Delsarte–Yudin bounds for 81 axes on ℝP³ with the Coulomb repulsion 1/r

N = 81 undirected axes in ℝ⁴ act as classical particles. Two at an angle θ have the distance r = sin θ. (As unit quaternions they are orientations of a rigid body, and θ is half the rotation angle.) The energy E sums 1/r over all 3240 pairs, and E₀ is its minimum.

Bounds are rounded outwards (lower ones down, upper ones up). Gaps come from the printed bounds, and shares of the gap are rounded so that they add up.

With t = cos²θ, a pair has f(t) = 1/(1 − t)^(1/2). The zonal polynomials of ℝP³ are P₁ = (4t − 1)/3, P₂ = (16t² − 12t + 1)/5, P₃ = (64t³ − 80t² + 24t − 1)/7, P₄ = (256t⁴ − 448t³ + 240t² − 40t + 1)/9, P₅ = (1024t⁵ − 2304t⁴ + 1792t³ − 560t² + 60t − 1)/11, P₆ = (4096t⁶ − 11264t⁵ + 11520t⁴ − 5376t³ + 1120t² − 84t + 1)/13, … By the addition theorem, each structure factor S_k = 1 + (2/81) Σ_pairs P_k(t) is a sum of squares. For h = Σ c_k P_k,
E = 3280.5 c₀ − 40.5 h(1) + Σ_pairs (f − h) + 40.5 Σ_(k≥1) c_k S_k,
so E₀ ≥ 3280.5 c₀ − 40.5 h(1) if h ≤ f and c₁, c₂, … ≥ 0.

Where should h touch f? The uniform moments are ⟨t^j⟩ = 1/4, 1/8, 5/64, 7/128, 21/512, 33/1024, … If S₁ to S_m vanished, a particle's 80 partners would have Σ t^j = 81⟨t^j⟩ − 1 = 77/4, 73/8, 341/64, 439/128, 1189/512, 1649/1024, … up to j = m. Rule m, the Gauss or Radau quadrature for these sums, puts w partners at each root t of a polynomial. As f's derivatives are nonnegative, its Hermite interpolant there is an h ≤ f. Each has c_k ≥ 0, and proves E₀ ≥ 40.5 Σ w f. The last column is the rule's own 1 + Σ w P_(m+1)(t), which no real configuration can make negative. All entries are calculated from the unrounded t and w.
m | polynomial | t (w) | f(t) | lower bound | S_(m+1)
1 | 320t − 77 | 0.241 (80) | 1.148 | 3718 | −14
2 | t(154t − 73) | 0 (39.39), 0.474 (40.61) | 1.000, 1.379 | 3863.0 | −9.2
3 | 1136t² − 792t + 61 | 0.088 (56.58), 0.609 (23.42) | 1.047, 1.599 | 3916.5 | −5.8
4 | t(976t² − 880t + 147) | 0 (25.35), 0.221 (39.07), 0.680 (15.58) | 1.000, 1.133, 1.768 | 3935.82 | −3.0
5 | 2944t³ − 3120t² + 768t − 25 | 0.038 (39.12), 0.313 (28.35), 0.708 (12.53) | 1.020, 1.206, 1.852 | 3940.79 | 0.41
At m = 6 the rule needs w = −61 at t = 0. Rule 5 has S₇ = 6.8, S₈ = −3.2, S₉ = 1.0, S₁₀ = 0.97, S₁₁ = 1.2.

For an explicit h of degree 5, round the nodes to 0.05, 0.05, 0.3, 0.3, 0.7, 0.7 (doubled where h is tangent). Calculated unrounded and shown to 5 decimals, f's divided differences are
order 0: 1.02598, 1.02598, 1.19523, 1.19523, 1.82574, 1.82574
order 1: 0.53999, 0.677, 0.85373, 1.57628, 3.0429
order 2: 0.54805, 0.70693, 1.80637, 3.66655
order 3: 0.63554, 1.69144, 4.65045
order 4: 1.62446, 4.55232
order 5: 4.5044
h = 1.02598 + 0.53999(t − 0.05) + 0.54805(t − 0.05)² + 0.63554(t − 0.05)²(t − 0.3) + 1.62446(t − 0.05)²(t − 0.3)² + 4.5044(t − 0.05)²(t − 0.3)²(t − 0.7)
= 0.99953 + 0.5229t + 0.01342t² + 2.39249t³ − 4.68169t⁴ + 4.5044t⁵
= 1.24757 + 1.06056 P₁ + 0.75953 P₂ + 0.44329 P₃ + 0.19171 P₄ + 0.04839 P₅.
Here f − h = (t − 0.05)²(t − 0.3)²(t − 0.7)² f⁽⁶⁾(ξ)/720 ≥ 0, h(1) = 3.75105 and E₀ ≥ 3940.7.

Rule 5 violates S₈ ≥ 0. Linear programs go further, with h ≤ f proved in interval arithmetic.
degree | k > 5 held at S_k ≈ 0 | nearest shells t (w) with w ≥ 0.01, uncertified | lower bound | next S_k ≤ −0.002 (k ≤ 20) | seconds
8 | 8 | 0.068 (30.06), 0.33 (25.8), 0.711 (12.19) | 3941.11 | S₉ = −2.3 | 0.05
9 | 8, 9 | 0.154 (17.03), 0.358 (20.84), 0.714 (11.81) | 3941.39 | S₁₀ = −0.89 | 0.05
10 | 8, 9, 10 | 0.209 (15.48), 0.377 (17.07), 0.715 (11.66) | 3941.483 | S₁₃ = −0.90 | 0.07
13 | 8, 9, 10, 13 | 0.217 (15.09), 0.379 (16.52), 0.716 (11.65) | 3941.488 | S₁₆ = −0.80 | 0.08
20 | 8, 9, 10, 13, 16, 19 | 0.221 (14.74), 0.38 (16.36), 0.716 (11.65) | 3941.489 | – | 0.1

The best of 1000 numerical descents has, numerically, 81 inequivalent sites, with t from 0 to 0.777. Its verified energy gives 3941.489 ≤ E₀ ≤ 3942.466. Random positions average 4125.3, so the correlation energy (the amount that the upper bound saves) is 182.8. Relative to the correlation energy, the gap is 123% at degree 1, 43% at 2, 14% at 3, 3.6% at 4, 0.92% at 5, 0.74% at 8, 0.59% at 9, 0.54% at 10, 0.54% at 13 and 0.53% at 20.

Of the remaining gap of 0.977, Σ (f − h) supplies 58.0% (all shares are uncertified, and from unrounded values). Here the trial's pairs are assigned to the relaxed optimum's nearest shell in t:
r | partners, relaxed | partners, trial | share of gap
0.533 | 11.6 | 12.15 | 55.5%
0.787 | 16.4 | 15.48 | 2.3%
0.883 | 14.7 | 14.96 | 0.2%
0.961 | 10.5 | 10.74 | under 0.1%
0.983 | 18.7 | 15.48 | under 0.1%
0.999 | 8.11 | 11.19 | under 0.1%
The S_k supply 42.0%, with 6.8% from those that the next table leaves out. Forbidding P_k at degree 20 adds the last column to the relative gap. A 0 means zero within the solvers' tolerance.
k | c_k | relaxed S_k | trial S_k | share of gap | loss
1 | 1.07 | 0 | 0.00020 | 0.9% | 330%
2 | 0.768 | 0 | 0.00072 | 2.3% | 105%
3 | 0.453 | 0 | 0.00075 | 1.4% | 37%
4 | 0.202 | 0 | 0.0080 | 6.7% | 13%
5 | 0.0533 | 0 | 0.039 | 8.6% | 2.6%
6 | 0 | 1.3 | 1.7 | 0% | 0
7 | 0 | 4.0 | 3.2 | 0% | 0
8 | 0.00946 | 0 | 0.21 | 8.4% | 0.27%
9 | 0.00904 | 0 | 0.18 | 6.9% | 0.20%

No slack term can exceed the gap, so a ground state has every r ≥ 0.23 (by interval bounds on the last f − h; the trial's least is 0.473) and S₁ ≤ 0.977/(40.5c₁) ≤ 0.023.